Zero-range trimers of one atom each of ⁸⁷Rb, ⁴⁰K and ²³Na

One atom each of ⁸⁷Rb, ⁴⁰K and ²³Na are at rest in the continuum, with orbital angular momentum L = 0. Units are such that ħ²/2m = 23/87, 23/40 and 1. The ⁸⁷Rb–⁴⁰K, ⁸⁷Rb–²³Na and ⁴⁰K–²³Na pairs have zero-range s-wave forces, which act only while the third particle's wave number q is below Λ = 1. The scattering length is a₁ = −30, −100, −3000, ∞, 5000, 200 or 20 for the first, with a₂ = −300 and a₃ = −50. Enclose the trimers' energies E = −B.

Bounds and ranges are rounded outwards (lower ends down, upper ends up), with λ and each entry of Schur's maximum rounded up. Percentage excesses come from the printed bounds.

Counting levels. Below the dimer threshold, the number of levels under −B equals the number of eigenvalues above 1 of the Skorniakov–Ter-Martirosian kernel K(q, q′) on 0 < q < Λ (Birman–Schwinger). With k = ħ²/2m, a pair ij and its spectator l have kinetic energy κp² + νq², where κ = kᵢ + kⱼ and ν = kₗ + kᵢkⱼ/κ, and d(q) is the pair's inverse scattering amplitude. Passing a particle k from a pair κ to a pair κ′ contributes w/(π sin φ) times the Legendre function Q₀(z) = artanh(1/z), where sin φ = k/√(κκ′) and w counts the exchanges:
⁸⁷Rb–⁴⁰K has κ ≈ 0.8394 and ν = 150/127, so d₁(q) = √(1.407q² + 1.191B) − 1/a₁;
⁸⁷Rb–²³Na has κ = 110/87 and ν = 69/88, so d₂(q) = √(0.6201q² + (87/110)B) − 1/a₂;
⁴⁰K–²³Na has κ = 63/40 and ν ≈ 0.6294, so d₃(q) = √(0.3996q² + (40/63)B) − 1/a₃;
w = 1 and sin φ ≈ 0.2566 give K₁₂ ≈ 1.240 Q₀[((110/87)q² + 0.8394q′² + B)/((46/87)qq′)]/√(d₁(q) d₂(q′));
w = 1 and sin φ ≈ 0.5001 give K₁₃ ≈ 0.6365 Q₀[((63/40)q² + 0.8394q′² + B)/((23/20)qq′)]/√(d₁(q) d₃(q′));
w = 1 and sin φ ≈ 0.7086 give K₂₃ ≈ 0.4492 Q₀[((63/40)q² + (110/87)q′² + B)/(2qq′)]/√(d₂(q) d₃(q′)).
K is symmetric, and its other blocks vanish. These decimals are rounded, and everything is calculated from the unrounded κ, ν and sin φ.

Scale invariance. At B = 1/a = 0 and without the cut-off, each block multiplies q^(is − 1/2) by 2w sinh(φs)/[s sin 2φ cosh(πs/2)], with q measured in units of √κ. At s = 0 these form the matrix [0, 1.0464, 1.2093; 1.0464, 0, 1.5751; 1.2093, 1.5751, 0], whose top eigenvalue is at most λ = 2.568. It falls to 1 at s₀ ∈ [1.06444, 1.06445], so when every a is infinite there is an Efimov tower, with energy ratios tending to exp(2π/s₀) ≈ 366. Since Q₀ is positive and falls as B grows, Schur's test rules out levels below −B if d(q) ≥ λq√(ν/κ) for all q < Λ. Take a₁ = ∞. The worst q is Λ, so B ≤ max of κ(λΛ√(ν/κ) + 1/a)² − νΛ², that is of 6.61, 4.37 and 3.42.

Sharper tests. A trace of K² or K⁴ below 1 also excludes levels. For two-sided bounds, K is interpolated at n Gauss points on each of about 6 panels (more at shallower depths). Analyticity bounds the error in the Hilbert–Schmidt norm by a δ ∝ 3⁻ⁿ, and no eigenvalue moves by more. For the lowest level:
test | B ≥ | B ≤ | its excess over the best lower bound | time
Schur's test | – | 6.61 | 16017% | <0.01 s
tr K² < 1 | – | 0.0904 | 120% | 0.1 s
tr K⁴ < 1 | – | 0.0480 | 17% | 0.2 s
n = 7, δ ≈ 0.083 | 0.025 | 0.064 | 56% | 0.2 s
n = 10, δ ≈ 0.0031 | 0.0403 | 0.0418 | 1.9% | 0.2 s
n = 14, δ ≈ 3.8×10⁻⁵ | 0.041005 | 0.041023 | 0.023% | 0.3 s
n = 19, δ ≈ 1.6×10⁻⁷ | 0.04101361 | 0.04101378 | 0.00041% | 0.4 s
At that level K's largest eigenvalues in size are about 1.000, −0.616, −0.385, 0.196 and −0.130; all but the 1 are slack in the traces. The leading eigenvector is 28% ⁸⁷Rb–⁴⁰K, 35% ⁸⁷Rb–²³Na and 37% ⁴⁰K–²³Na. As the depth below threshold shrinks, the three highest eigenvalues rise (uncertified; the trace runs over all, unrounded):
depth | first | second | third | tr K²
4 | 0.0490 | 0.00026 | 2.6×10⁻⁶ | 0.003682
0.4 | 0.4036 | 0.0258 | 0.00215 | 0.2499
0.04 | 1.006 | 0.1988 | 0.0413 | 1.610
0.004 | 1.441 | 0.4843 | 0.1560 | 3.568
0.0004 | 1.672 | 0.7454 | 0.3099 | 5.277
4×10⁻⁶ | 1.796 | 0.9933 | 0.5374 | 7.022
4×10⁻⁸ | 1.803 | 1.024 | 0.5934 | 7.406

The spectrum, with n = 19 (14 for the last column) and up to five levels. Depths are measured from the threshold.
a₁ | threshold B | depths of the levels | any other is shallower than
−30 | 0 | [0.03784, 0.03785] | 1×10⁻⁹
−100 | 0 | [0.04002, 0.04003] | 1×10⁻⁹
−3000 | 0 | [0.04098, 0.04099]; [1.644×10⁻⁶, 1.645×10⁻⁶] | 1×10⁻⁹
∞ | 0 | [0.04101, 0.04102]; [2.729×10⁻⁶, 2.731×10⁻⁶] | 1×10⁻⁹
5000 | 3.357×10⁻⁸ | [0.04103, 0.04104]; [3.401×10⁻⁶, 3.402×10⁻⁶] | 1×10⁻⁹
200 | 2.098×10⁻⁵ | [0.04150, 0.04151]; [1.055×10⁻⁵, 1.056×10⁻⁵] | 2×10⁻⁹
20 | 0.002098 | [0.04442, 0.04443] | 2×10⁻⁷
At a₁ = −30, −100 and −3000 the trimer is Borromean, as no pair binds.